Inner projections for two charged anyons with statistics parameter 1/3 in a trap

Two anyons in a plane gain the phase exp(iπα), α = 1/3, on exchange, and their wavefunction vanishes at contact. They have H = ½(p₁² + p₂² + r₁² + r₂²) + V in oscillator units, with V = 5/r at distance r. E is the third level with relative angular momentum −2 + α and an unexcited centre of mass.

Bounds are rounded outwards (lower ones down, upper ones up). Gaps come from the printed numbers.

Write the state as f(r) times the free r^(5/3) exp(−r²/4). On f, H = 11/3 + K + V, and means ⟨…⟩ have the weight r^(13/3) exp(−r²/2). Here Krᵏ = k rᵏ − k(k + 10/3) rᵏ⁻², so Kr = −(13/3)/r + r, Kr² = −32/3 + 2r² and Kr³ = −19r + 3r³. Its levels are 0, 2, 4, 6, 8, … ⟨Krᵏ⟩ = 0 and ⟨r⟩ = μ = √2 Γ(19/6)/Γ(8/3) ≈ 2.204228 give ⟨r⁻¹⟩ = (3/13)μ, ⟨r²⟩ = 16/3, ⟨r³⟩ = (19/3)μ, ⟨r⁴⟩ = 352/9, ⟨r⁵⟩ = (475/9)μ, ⟨r⁶⟩ = 9856/27, ⟨r⁷⟩ = (14725/27)μ, ⟨r⁸⟩ = 335104/81 and ⟨r⁹⟩ = (544825/81)μ.

Schwarz's inequality gives V ≥ |g⟩⟨g|/⟨g²/V⟩ for any g. Choosing g = (K − ε)f makes this weaker repulsion solvable: it lifts as many of K's levels above ε as the quadratic form G = ⟨fg⟩ + ⟨g²/V⟩ has negative directions. Try f = 1 − (3/8)r² + (9/352)r⁴, with Kf = 4 − (3/2)r² + (9/88)r⁴ and 1/V = r/5:
⟨f²⟩ = ⟨1 − (3/4)r² + (135/704)r⁴ − (27/1408)r⁶ + (81/123904)r⁸⟩ = 1 − 4 + 15/2 − 7 + 119/44 = 9/44
⟨rf²⟩ = ⟨r − (3/4)r³ + (135/704)r⁵ − (27/1408)r⁷ + (81/123904)r⁹⟩ = μ − (19/4)μ + (7125/704)μ − (14725/1408)μ + (544825/123904)μ = (38385/123904)μ.
So G ≈ 0.13657(ε − 4)² − 0.20455(ε − 4), negative from 4.000 to 5.498. Hence E − 11/3 ≥ 5.497.

At ε = 5.981, one of three levels must be lifted:
f = 1 + 1.548r − 1.651r² + 0.3211r³
g ≈ −6.708/r + 11.6297 − 13.8115r + 6.57263r² − 0.957199r³ (used unrounded)
⟨fg⟩ ≈ −0.892351
⟨g²/V⟩ ≈ 0.892194.
G ≈ −0.000157 < 0, so E − 11/3 ≥ 5.981. Bazley's projection on 3, 4, 8, 16 and 32 of K's eigenfunctions gives 5.974, 5.978, 5.9931, 5.99597 and 5.99655.

Building f from the first n of 1, r, r², …, with Rayleigh–Ritz in the same, encloses E − 11/3. Gaps are relative to V's shift of this level, about 2.00.
n | lower | upper | gap | time
6 | 5.99657 | 5.99687 | 0.015% | 20 ms
8 | 5.99671657179 | 5.99671657180 | 5.0×10⁻¹⁰% | 30 ms
So 9.66338323845 ≤ E ≤ 9.66338323847.